A strict-correlation bound on the ground state of four electrons hopping on 8 sites of a diamond lattice

A finite lattice model has four spin-½ electrons, at most two per site. With coordinates in units of 1/√3, the sites are A (0,4,0), B (1,3,1), C (2,0,2), D (0,2,2), E (1,1,3), F (3,3,3), G (2,2,4), H (4,4,4). The Coulomb pair energy 120/r is rounded to w = 120, 73, 63, 48, 42, 37 at squared distances r² = 1, 8/3, 11/3, 19/3, 8, 32/3. A pair on one site has w = 240. An attraction −w to each of B, E and F (−240 on the site itself) gives the rounded site energies v = A −216, B −386, C −246, D −303, E −386, F −386, G −303, H −216. With n_i counting the particles on site i, the Hamiltonian is Ĥ = T + Σ v_i n_i + W, where W is the total repulsion and T hops with amplitude −t = −20 along the bonds AB, BD, CE, DE, EG, FG, FH. E₀ is its lowest eigenvalue.

Bounds are rounded outwards (lower ones down, upper ones up). Gaps come from the printed numbers.

The pair energies are
    A   B   C   D   E   F   G   H
A 240 120  42  73  48  48  42  37
B     240  63 120  73  73  63  48
C         240  73 120  63  73  42
D             240 120  63  73  42
E                 240  73 120  48
F                     240 120 120
G                         240  73
H                             240

Upper bounds. Without hopping, a best configuration (list of occupied sites) is ABEF, with repulsion 120 + 48 + 48 + 73 + 73 + 73 = 435 and site energy −1374, so E₀ ≤ −939. A trial vector from diagonalizing 784 states of least |S_z| gives E₀ ≤ −1012.98, with ⟨n⟩ = A 0.07, B 1.01, C 0.15, D 0.25, E 1.20, F 1.01, G 0.25, H 0.07 (rounding makes them total 4.01). Gaps are relative to the 73.98 that hopping gains.

Lower bounds. For any potential u, Ĥ = (T + Σ (v_i + u_i) n_i) + (W − Σ u_i n_i). The first part describes free fermions, and is at least the sum of its lowest filled levels, which are rounded down here. The second is classical, and is at least its minimum over the 266 configurations.
1. Take u = 0. The filled levels sum to −2·400.73 − 2·392.73 = −1586.92. The classical minimum is 309, at ACDH (tied with ACGH). So E₀ ≥ −1277.92 (gap 358%).
2. Take u = −v, which leaves bare hopping. The filled levels sum to −2·40.00 − 2·28.29 = −136.58. The classical minimum is 435 − 1374 = −939, at ABEF (tied with BBEF, BCEF, BDEF, BEEF, BEFF, BEFG and BEFH). So E₀ ≥ −1075.58 (gap 85%).
3. Take the mean field of the trial occupations, Σ_{j≠i} w_ij ⟨n_j⟩ + 120⟨n_i⟩, rounded and shifted: u = (0, 76, 59, 123, 103, 76, 123, 0). The filled levels sum to −2·317.51 − 2·316.89 = −1268.80. The classical minimum is 376 − 305 = 71, at ACDG (tied with CDGH). So E₀ ≥ −1197.80 (gap 250%).
4. Maximize over u, which is Kohn–Sham theory with the strictly correlated functional, and round: u = (0, 132, 30, 87, 131, 132, 87, 0). The filled levels sum to −2·279.77 − 2·269.08 = −1097.70. The classical minimum is 435 − 395 = 40, at ABEF (tied with BCEF, BDEF, BEFG and BEFH). So E₀ ≥ −1057.70 (gap 60%).

Before u is rounded, mixtures of the free ground states and of the classical minima share one density, A 0.13, B 1.00, C 0.10, D 0.32, E 1.00, F 1.00, G 0.32, H 0.13 (uncertified). The determinant of the filled levels is itself a trial state, with energy at most −954.1. The gap of 44.72 has two sources: the trial vector lies 18.08 above step 4's sum of levels and 26.64 above its classical minimum. Eight of the vector's likeliest configurations are
configuration | repulsion W | Σu | W − Σu above its minimum | probability
BEEF | 73 + 73 + 73 + 240 + 73 + 73 = 605 | 526 | 39 | 0.248
BDEF | 120 + 73 + 73 + 120 + 63 + 73 = 522 | 482 | 0 | 0.164
BEFG | 73 + 73 + 63 + 73 + 120 + 120 = 522 | 482 | 0 | 0.164
BCEF | 63 + 73 + 73 + 120 + 63 + 73 = 465 | 425 | 0 | 0.101
BBEF | 240 + 73 + 73 + 73 + 73 + 73 = 605 | 527 | 38 | 0.054
BEFF | 73 + 73 + 73 + 73 + 73 + 240 = 605 | 527 | 38 | 0.054
ABEF | 120 + 48 + 48 + 73 + 73 + 73 = 435 | 395 | 0 | 0.024
BEFH | 73 + 73 + 48 + 73 + 48 + 120 = 435 | 395 | 0 | 0.024

Changing the hopping, with u optimized anew and each gap relative to that hopping's gain:
t | E₀ ≥, with u = 0 | E₀ ≥, best u | E₀ ≤ | gap
2 | −1235.5 | −950.87 | −944.45 | 118%
8 | −1242.6 | −986.48 | −963.73 | 92%
20 | −1278.0 | −1057.70 | −1012.98 | 60%
80 | −1610.8 | −1431.98 | −1359.15 | 17%
200 | −2400.4 | −2239.70 | −2152.83 | 7.2%